Bounds on the charge gap of an acyclic C₁₂H₁₄ non-Kekulé diradical in the Hubbard model

The molecule is C₁₂H₁₄, with the SMILES [CH2]C(=C)C(C=C)=C(C=C)C([CH2])=C. Its 12 carbons, numbered in that order, have one π orbital each, and the 11 bonds are 1–2–3, 4–5–6, 7–8–9, 10–11, 2–4, 4–7, 7–10 and 10–12. The Hamiltonian is H = −t Σ hᵢⱼ + U Σ nᵢ↑nᵢ↓, where hᵢⱼ = Σσ (c†ᵢσ cⱼσ + h.c.) hops along a bond. Here t = 1 and U = 1.5, so energies are in units of t.

E(N) is the lowest energy of this finite lattice model with N π electrons and any spin. We bound Δ = E(13) + E(11) − 2E(12), the model's ionization energy less its electron affinity.

Bounds are rounded outwards (lower ones down, upper ones up). Differences and percentages come from the printed numbers.

The Hückel levels are ±2.268, ±1.714, ±1.216, ±1.141, ±0.371 and 0 (twice), so 12 free electrons leave an open shell, with two in the two orbitals at 0. The graph is bipartite, so particle–hole symmetry gives E(13) = E(11) + 1.5.

energy | N = 11 | N = 12 | N = 13 | second difference
free electrons | −13.420 | −13.420 | −13.420 | 0.000
least interaction energy | 0 | 0 | 1.5 | 1.5
best determinant found (upper bounds) | −9.844 | −9.420 | −8.344 | 0.652
Lanczos vector (upper bounds) | −10.233 | −9.867 | −8.733 | 0.768

The Lanczos vectors have spins 1/2, 0 and 1/2. To prove Δ > 0, lower bounds on E(11) and E(13) must add up to more than 2×(−9.867) = −19.734. For each N we minimize ⟨H⟩ over moments for which ⟨A†B⟩ is a positive semidefinite matrix and ⟨A†(Σnᵢ − N)⟩ = 0, averaging over the eight permutations of the atoms that preserve H, and verify the dual solution in interval arithmetic. For N = 11 and 13 every multiplet has a member with total Sᶻ = ½, so that is fixed too. Rung 0 draws A and B from 1, cᵢσ, nᵢ, nᵢ↑nᵢ↓, cᵢ↑cᵢ↓ and the spins Sᵢ, and each later rung adds a family, all together with adjoints, spin-rotated images and i ↔ j.

rung | added | most moments | seconds | E(11) ≥ | E(12) ≥ | E(13) ≥ | Δ ≥ | Δ ≤
0 | – | 335 | 0.8 | −13.420 | −13.420 | −11.920 | −5.606 | 7.874
1 | nᵢ↓cᵢ↑ on the 12 atoms | 479 | 1 | −10.858 | −10.359 | −9.358 | −0.482 | 1.752
2 | Sᶻᵢcⱼ↑ + S⁻ᵢcⱼ↓ on the 11 bonds | 939 | 3.7 | −10.552 | −10.055 | −9.052 | 0.130 | 1.144
3 | Sᶻᵢcₖ↑ + S⁻ᵢcₖ↓ on the 14 pairs i, k two bonds apart | 1902 | 19 | −10.416 | −9.933 | −8.916 | 0.402 | 0.900
4 | c†ⱼ↓cᵢ↑cᵢ↓ on the 11 bonds | 2831 | 42 | −10.400 | −9.929 | −8.900 | 0.434 | 0.892
5 | c†ᵢσ cⱼσ′ and cᵢσ cⱼσ′ on the 11 bonds | 3348 | 65 | −10.378 | −9.920 | −8.878 | 0.478 | 0.874
6 | nᵢcⱼ↑ on the 11 bonds | 4452 | 148 | −10.354 | −9.903 | −8.854 | 0.526 | 0.840

Rung 2 is the first to prove Δ > 0. By the last, 12 electrons are favoured over both 11 and 13 for every chemical potential between −9.867 + 10.354 = 0.487 and −8.854 + 9.867 = 1.013. The last brackets on the three energies are 0.121, 0.036 and 0.121 wide, which makes that on Δ 0.314 wide, or 41% of the trial states' |Δ|.

Rung 4 gives these bounds when it is told less about the sector.

rung 4 with | E(11) ≥ | E(12) ≥ | E(13) ≥ | Δ ≥ | Δ ≤
no condition on Sᶻ | −10.403 | −9.929 | −8.903 | 0.428 | 0.892
only ⟨Σnᵢ⟩ = N | −10.403 | −9.929 | −8.903 | 0.428 | 0.892

These are some of the last rung's uncertified moments, with the symmetry-averaged trial states' in brackets.

moment | N = 11 | N = 12 | N = 13
⟨n₁⟩ | 0.863 (0.795) | 1.000 (1.000) | 1.137 (1.205)
⟨n₂⟩ | 0.941 (0.943) | 1.000 (1.000) | 1.059 (1.057)
⟨n₄⟩ | 0.922 (0.983) | 1.000 (1.000) | 1.078 (1.017)
⟨n₅⟩ | 0.971 (0.996) | 1.000 (1.000) | 1.029 (1.004)
⟨n₆⟩ | 0.939 (0.988) | 1.000 (1.000) | 1.061 (1.012)
Σ⟨nᵢ↑nᵢ↓⟩ | 1.599 (1.758) | 1.961 (2.000) | 2.599 (2.759)

For other values of U rung 3 gives:

U | E(11) | E(12) | E(13) | Δ ≥ | trial Δ | Δ ≤
1 | [−11.260, −11.172] | [−10.963, −10.927] | [−10.260, −10.172] | 0.334 | 0.510 | 0.582
2 | [−9.700, −9.465] | [−9.022, −8.924] | [−7.700, −7.465] | 0.448 | 0.918 | 1.114
4 | [−7.687, −7.284] | [−6.334, −6.157] | [−3.687, −3.284] | 0.940 | 1.746 | 2.100
8 | [−5.743, −5.192] | [−3.683, −3.540] | [2.257, 2.808] | 3.594 | 4.696 | 4.982
16 | [−4.387, −3.801] | [−1.908, −1.846] | [11.613, 12.199] | 10.918 | 12.090 | 12.214